Keeping one direction of a positive remainder for a quartic-plus-sextic potential in three dimensions

A particle in three dimensions has H = −∇² + V with V = r⁶ + 2r⁴ (ħ²/2m = 1). E₀ is its lowest energy. Compare V with a solvable potential, then improve that bound by the Cauchy–Schwarz inequality.

Bounds are rounded outwards (lower ones down, upper ones up). Percentages come from the rounded numbers as printed.

The ground state has no node, so work among radial states. Here ∇²ψ = ψ″ + 2ψ′/r, with weight r².

With the harmonic potential V₀ = 9r², H₀ has levels eₙ = 3(4n + 3). It has φ = e^(−3r²/2) at energy e₀ = 9 and a gap Δ = 12 above it. The remainder P = V − V₀ + 25/4 is nonnegative,
  V − V₀ + 25/4 = r⁶ + 2r⁴ − 9r² + 25/4 = r²(r² − 1)² + 4(r² − 5/4)² ≥ 0
and dropping it gives E₀ ≥ 9 − 25/4 = 11/4.

Keep instead P ≥ |Pφ⟩⟨Pφ|/⟨P⟩ and H₀ ≥ e₀ + Δ(1 − |φ⟩⟨φ|). Their sum exceeds e₀ by at least the lower eigenvalue δ of a 2 × 2 matrix on the span of φ and Pφ, with trace Δ + ⟨P²⟩/⟨P⟩ and determinant Δ⟨P⟩. Averaging over the normalized φ², ⟨rⁿ⁺²⟩/⟨rⁿ⟩ = (n + 3)/6, so ⟨r²⟩ = 1/2, ⟨r⁴⟩ = 5/12, ⟨r⁶⟩ = 35/72, ⟨r⁸⟩ = 35/48, ⟨r¹⁰⟩ = 385/288 and ⟨r¹²⟩ = 5005/1728. Then
  ⟨P⟩ = ⟨r⁶ + 2r⁴ − 9r² + 25/4⟩ = 35/72 + 5/6 − 9/2 + 25/4 = 221/72
  ⟨P²⟩ = ⟨r¹² + 4r¹⁰ − 14r⁸ − 47r⁶/2 + 106r⁴ − 225r²/2 + 625/16⟩ = 5005/1728 + 385/72 − 245/24 − 1645/144 + 265/6 − 225/4 + 625/16 = 23485/1728
  trace = 12 + (23485/1728)/(221/72) = 87133/5304 and determinant = 221/6
so E₀ ≥ 11/4 + δ = 11/4 + 87133/10608 − √((87133/10608)² − 221/6) > 5.429. From above, φ itself gives E₀ ≤ 11/4 + 221/72 = 419/72 < 5.820.

Take ψ = (1 + 5r²/4)φ with φ = e^(−15r²/8), so that ψ′/φ = −75r³/16 − 5r/4. Averaging over the normalized φ², ⟨rⁿ⁺²⟩/⟨rⁿ⟩ = 2(n + 3)/15, so ⟨r²⟩ = 2/5, ⟨r⁴⟩ = 4/15, ⟨r⁶⟩ = 56/225, ⟨r⁸⟩ = 112/375 and ⟨r¹⁰⟩ = 2464/5625. Then
  norm = ⟨25r⁴/16 + 5r²/2 + 1⟩ = 5/12 + 1 + 1 = 29/12
  kinetic = ⟨5625r⁶/256 + 375r⁴/32 + 25r²/16⟩ = 175/32 + 25/8 + 5/8 = 295/32
  potential = ⟨25r¹⁰/16 + 45r⁸/8 + 6r⁶ + 2r⁴⟩ = 154/225 + 42/25 + 112/75 + 8/15 = 988/225
and E₀ ≤ (295/32 + 988/225)/(29/12) = 3379/600 < 5.632.

So 5.429 ≤ E₀ ≤ 5.632, a gap of 3.6% of the zero-point energy. Numerically (uncertified) E₀ ≈ 5.6053. On the same scale the lower bounds 2.750 and 5.429 miss it by 51% and 3.1%, and the upper bounds 5.820 and 5.632 by 3.8% and 0.48%. The projection recovers 94% of what dropping P lost.